Barta and Temple with polynomials for a linear-plus-quadratic potential in a box

(a) A particle in the interval 0 < x < 1, with ψ = 0 on the boundary, has H = −d²/dx² + V with V = −4x − 8x² (ħ²/2m = 1). E₀ is its lowest energy. Enclose E₀.
(b) As in (a), with V = −4x − 12x².
(c) As in (a), with V = −4x − 20x².

Bounds are rounded outwards (lower ones down, upper ones up), the second level without V is rounded down, and energy variances are rounded up. Gaps and percentages come from the rounded numbers as printed.

(a) Writing ψ = xf(x) makes f a radial function in 3 dimensions, with ∇²f = f″ + 2f′/x and weight x².

If f > 0 inside, Barta's inequality gives E₀ ≥ inf U, where U = Hf/f.

For f = (1 − x)(1 + x) = 1 − x², Hf = 6 − 4x − 8x² + 4x³ + 8x⁴, and
  (1 − x)(1 + x)(U − 31/8) = 17/8 − 4x − 33x²/8 + 4x³ + 8x⁴ = (x − 1/2)²(5/2 + 12x + 8x²) + (27/8)(x − 2/3)² ≥ 0
so E₀ ≥ 31/8 = 3.875.

Without V the second level of this sector is 4π² > 39. As
  V + 12 = 12 − 4x − 8x² = (1 − x)(12 + 8x) ≥ 0
H's second level is E₁ ≥ 39 − 12 = 27 = ρ. If E₁ ≥ ρ, then (H − E₀)(H − ρ) ≥ 0, so a state of mean energy η < ρ and variance σ² gives Temple's bounds η − σ²/(ρ − η) ≤ E₀ ≤ η.

For f = 1 + x/2 − 5x²/2 + x³, (H − 5)f = −1/x + 10 − 37x/2 + 5x²/2 + x³ + 16x⁴ − 8x⁵. Averaging over the normalized measure, ⟨xⁿ⟩ = 3/(n + 3). Then
  ‖f‖² = ⟨1 + x − 19x²/4 − x³/2 + 29x⁴/4 − 5x⁵ + x⁶⟩ = 1 + 3/4 − 57/20 − 1/4 + 87/28 − 15/8 + 1/3 = 181/840
  (f, (H − 5)f) = ⟨−1/x + 19/2 − 11x − 131x²/4 + 117x³/2 − 33x⁴/4 − 43x⁶ + 36x⁷ − 8x⁸⟩ = −3/2 + 19/2 − 33/4 − 393/20 + 117/4 − 99/28 − 43/3 + 54/5 − 24/11 = 229/2310
  ‖(H − 5)f‖² = ⟨1/x² − 20/x + 137 − 375x + 1561x²/4 − 209x³/2 + 1221x⁴/4 − 747x⁵ + 377x⁶ − 8x⁷ + 240x⁸ − 256x⁹ + 64x¹⁰⟩ = 3 − 30 + 137 − 1125/4 + 4683/20 − 209/4 + 3663/28 − 2241/8 + 377/3 − 12/5 + 720/11 − 64 + 192/13 = 20105/24024
so η = 5 + (229/2310)/(181/840) = 10871/1991 and σ² = (20105/24024)/(181/840) − (916/1991)² < 3.68. Thus E₀ ≥ 10871/1991 − 3.68/(27 − 10871/1991) > 5.289.

So 5.289 ≤ E₀ ≤ 5.461, a gap of 1.7% of the kinetic energy (10.0). Numerically (uncertified) E₀ ≈ 5.4464. On the same scale the lower bounds 3.875 and 5.289 miss it by 16% and 1.6%, and the upper by 0.15%.

(b) For f = (1 − x)(1 + x) = 1 − x², Hf = 6 − 4x − 12x² + 4x³ + 12x⁴, and
  (1 − x)(1 + x)(U − 21/8) = 27/8 − 4x − 75x²/8 + 4x³ + 12x⁴ = (x − 5/8)²(27/16 + 19x + 12x²) + 8(x − 149/256)² + 47/8192 ≥ 0
so E₀ ≥ 21/8 = 2.625.

As
  V + 16 = 16 − 4x − 12x² = (1 − x)(16 + 12x) ≥ 0
H's second level is E₁ ≥ 39 − 16 = 23 = ρ.

For f = 1 + x/2 − 5x²/2 + x³, (H − 4)f = −1/x + 11 − 18x − 4x² + 26x⁴ − 12x⁵. Averaging over the normalized measure, ⟨xⁿ⟩ = 3/(n + 3). Then
  ‖f‖² = ⟨1 + x − 19x²/4 − x³/2 + 29x⁴/4 − 5x⁵ + x⁶⟩ = 1 + 3/4 − 57/20 − 1/4 + 87/28 − 15/8 + 1/3 = 181/840
  (f, (H − 4)f) = ⟨−1/x + 21/2 − 10x − 83x²/2 + 54x³ + 18x⁴ − 3x⁵ − 71x⁶ + 56x⁷ − 12x⁸⟩ = −3/2 + 21/2 − 15/2 − 249/10 + 27 + 54/7 − 9/8 − 71/3 + 84/5 − 36/11 = 461/9240
  ‖(H − 4)f‖² = ⟨1/x² − 22/x + 157 − 388x + 236x² + 92x³ + 612x⁴ − 1200x⁵ + 224x⁶ + 96x⁷ + 676x⁸ − 624x⁹ + 144x¹⁰⟩ = 3 − 33 + 157 − 291 + 708/5 + 46 + 1836/7 − 450 + 224/3 + 144/5 + 2028/11 − 156 + 432/13 = 14216/15015
so η = 4 + (461/9240)/(181/840) = 8425/1991 and σ² = (14216/15015)/(181/840) − (461/1991)² < 4.35. Thus E₀ ≥ 8425/1991 − 4.35/(23 − 8425/1991) > 3.999.

So 3.999 ≤ E₀ ≤ 4.232, a gap of 2.3% of the kinetic energy (10.2). Numerically (uncertified) E₀ ≈ 4.1873. On the same scale the lower bounds 2.625 and 3.999 miss it by 15% and 1.8%, and the upper by 0.44%.

(c) For f = (1 − x)(1 + x) = 1 − x², Hf = 6 − 4x − 20x² + 4x³ + 20x⁴, and
  (1 − x)(1 + x)(U + 1) = 7 − 4x − 21x² + 4x³ + 20x⁴ = (x − 7/10)²(14 + 32x + 20x²) + (7/50 − 2x/25) ≥ 0
so E₀ ≥ −1.

As
  V + 24 = 24 − 4x − 20x² = (1 − x)(24 + 20x) ≥ 0
H's second level is E₁ ≥ 39 − 24 = 15 = ρ.

For f = 1 + 2x − 5x² + 2x³, (H − 2)f = −4/x + 28 − 32x − 18x² − 24x³ + 92x⁴ − 40x⁵. Averaging over the normalized measure, ⟨xⁿ⟩ = 3/(n + 3). Then
  ‖f‖² = ⟨1 + 4x − 6x² − 16x³ + 33x⁴ − 20x⁵ + 4x⁶⟩ = 1 + 3 − 18/5 − 8 + 99/7 − 15/2 + 4/3 = 79/210
  (f, (H − 2)f) = ⟨−4/x + 20 + 44x − 230x² + 156x³ + 70x⁴ + 228x⁵ − 588x⁶ + 384x⁷ − 80x⁸⟩ = −6 + 20 + 33 − 138 + 78 + 30 + 171/2 − 196 + 576/5 − 240/11 = −13/110
  ‖(H − 2)f‖² = ⟨16/x² − 224/x + 1040 − 1648x + 208x² − 928x³ + 7332x⁴ − 7264x⁵ − 176x⁶ − 2976x⁷ + 10384x⁸ − 7360x⁹ + 1600x¹⁰⟩ = 48 − 336 + 1040 − 1236 + 624/5 − 464 + 21996/7 − 2724 − 176/3 − 4464/5 + 2832 − 1840 + 4800/13 = 1324/273
so η = 2 + (−13/110)/(79/210) = 1465/869 and σ² = (1324/273)/(79/210) − (273/869)² < 12.8. Thus E₀ ≥ 1465/869 − 12.8/(15 − 1465/869) > 0.72.

So 0.72 ≤ E₀ ≤ 1.69, a gap of 9.2% of the kinetic energy (10.5). Numerically (uncertified) E₀ ≈ 1.554. On the same scale the lower bounds −1.00 and 0.72 miss it by 24% and 7.9%, and the upper by 1.3%.